Certifying the spin gap of a Möbius ladder with 3 rungs in the attractive Hubbard model

The six sites have one orbital each, and the nine bonds are 1–2–3–4–5–6, 1–4, 1–6, 2–5 and 3–6. The Hamiltonian is H = −t Σ hᵢⱼ + U Σ nᵢ↑nᵢ↓, where hᵢⱼ = Σσ (c†ᵢσ cⱼσ + h.c.) hops along a bond. Here t = 1 and U = −2, so energies are in units of t.

For five electrons in this finite lattice model, E(S) is the lowest energy with total spin S. Which spin lies lowest, and by how much?

Bounds are rounded outwards (lower ones down, upper ones up, after a tiny safety margin that can shift even round values). Gaps and percentages come from the rounded numbers.

The one-electron levels are ±3 and 0 (four times), so five free electrons leave an open shell, with three in the four orbitals at 0.

S | multiplets | free electrons | E(S) ≤ (numerical eigenvector)
1/2 | 210 | −6.00 | −8.912
3/2 | 84 | −6.00 | −7.483
5/2 | 6 | −3.00 | −2.999

The trial states suggest Δ = E(3/2) − E(1/2) ≈ 1.429, but a positive lower bound on Δ needs a lower bound on E(3/2) above −8.912. We minimize ⟨H⟩ over moments for which ⟨A†B⟩ is a positive semidefinite matrix, and verify the dual solution in interval arithmetic. The sector enters as ⟨A†Z⟩ = 0 for Z = Σnᵢ − 5 and the total Sᶻ − S and S⁺, which annihilate a multiplet's top state. Operators that lead to an impossible sector are set to annihilate the state. Moments are averaged over the 72 permutations of the sites that preserve H. Rung 0 draws A and B from 1, cᵢσ, nᵢ, nᵢ↑nᵢ↓, cᵢ↑cᵢ↓ and the spins Sᵢ, and each later rung adds a family, all together with adjoints, spin-rotated images and i ↔ j.

rung | added | moments | seconds | E(1/2) ≥ | E(3/2) ≥ | Δ ≥ | Δ ≤
0 | – | 23 and 23 | 0.09 | −10.001 | −8.001 | 0.911 | 2.518
1 | nᵢ↓cᵢ↑ on the 6 sites | 31 and 31 | 0.1 | −9.506 | −7.562 | 1.350 | 2.023
2 | c†ⱼ↓cᵢ↑cᵢ↓ on the 9 bonds | 48 and 48 | 0.1 | −9.448 | −7.553 | 1.359 | 1.965
3 | nᵢcⱼ↑ on the 9 bonds | 68 and 68 | 0.2 | −9.210 | −7.536 | 1.376 | 1.727
4 | c†ᵢσ cⱼσ′ and cᵢσ cⱼσ′ on the 9 bonds | 82 and 82 | 0.3 | −9.151 | −7.511 | 1.401 | 1.668
5 | c†ₖ↓cᵢ↑cᵢ↓ on the 6 pairs i, k two bonds apart | 101 and 101 | 0.4 | −9.091 | −7.506 | 1.406 | 1.608
6 | nᵢcₖ↑ on the 6 pairs i, k two bonds apart | 111 and 111 | 0.4 | −9.033 | −7.495 | 1.417 | 1.550
7 | Sᶻᵢcⱼ↑ + S⁻ᵢcⱼ↓ on the 9 bonds | 140 and 140 | 0.7 | −9.027 | −7.491 | 1.421 | 1.544

Rung 0 is the first to prove Δ > 0, and the last bracket is 8.6% as wide as the expected gap. For the other spins, a certified diagonalization gives E(5/2) ≥ −3.001. So the ground state is a doublet, and these bounds put every other spin at least 1.421 higher. Here the sectors are small enough for verified Cholesky factorizations of H − E. With the numerical eigenvectors they give −8.9126 ≤ E(1/2) ≤ −8.9125 and −7.4838 ≤ E(3/2) ≤ −7.4837, so 1.4287 ≤ Δ ≤ 1.4289. The differences of each rung's two lower bounds, 1.944, 1.895, 1.674, 1.640, 1.585, 1.538 and 1.536 from rung 1 on, are only estimates. At rung 7, a rotation-invariant mixture with only ⟨S²⟩ ≥ 15/4 has 72 moments and gives E(3/2) ≥ −8.436, a loss of 0.945. Keeping Sᶻ = 3/2 but dropping the condition on S⁺ gives −7.492, a loss of 0.001.

Some uncertified moments at rung 7, beside the symmetry-averaged trial states', are:

moment | S = 1/2, optimum | S = 1/2, trial | S = 3/2, optimum | S = 3/2, trial
⟨Sᶻ₁⟩ | 0.083 | 0.083 | 0.250 | 0.250
⟨h₁₂⟩ | 0.641 | 0.643 | 0.652 | 0.653
electrons per orbital at −3.000 | 1.949 | 1.963 | 1.965 | 1.969
electrons per orbital at 0.000 | 0.756 | 0.751 | 0.756 | 0.755
electrons per orbital at 3.000 | 0.027 | 0.034 | 0.009 | 0.011

For other values of U the first rungs give these lower bounds on Δ.

U | E(1/2) ≤ | E(3/2) ≤ | difference | rung 1 | rung 2 | rung 3 | rung 4 | rung 5 | rung 6 | rung 7
−8 | −19.456 | −12.853 | 6.603 | 6.257 | 6.325 | 6.409 | 6.503 | 6.518 | 6.554 | 6.565
1 | −5.399 | −5.380 | 0.019 | −0.016 | −0.014 | −0.008 | −0.001 | 0.008 | 0.014 | 0.016
2 | −4.912 | −4.862 | 0.050 | −0.089 | −0.083 | −0.057 | −0.044 | −0.005 | 0.017 | 0.035
4 | −4.195 | −4.132 | 0.063 | −0.367 | −0.358 | −0.279 | −0.258 | −0.152 | −0.100 | −0.004
8 | −3.389 | −3.456 | −0.067 | −0.886 | −0.875 | −0.718 | −0.646 | −0.494 | −0.418 | −0.243
16 | −2.760 | −3.050 | −0.290 | −1.305 | −1.293 | −1.027 | −0.919 | −0.791 | −0.715 | −0.540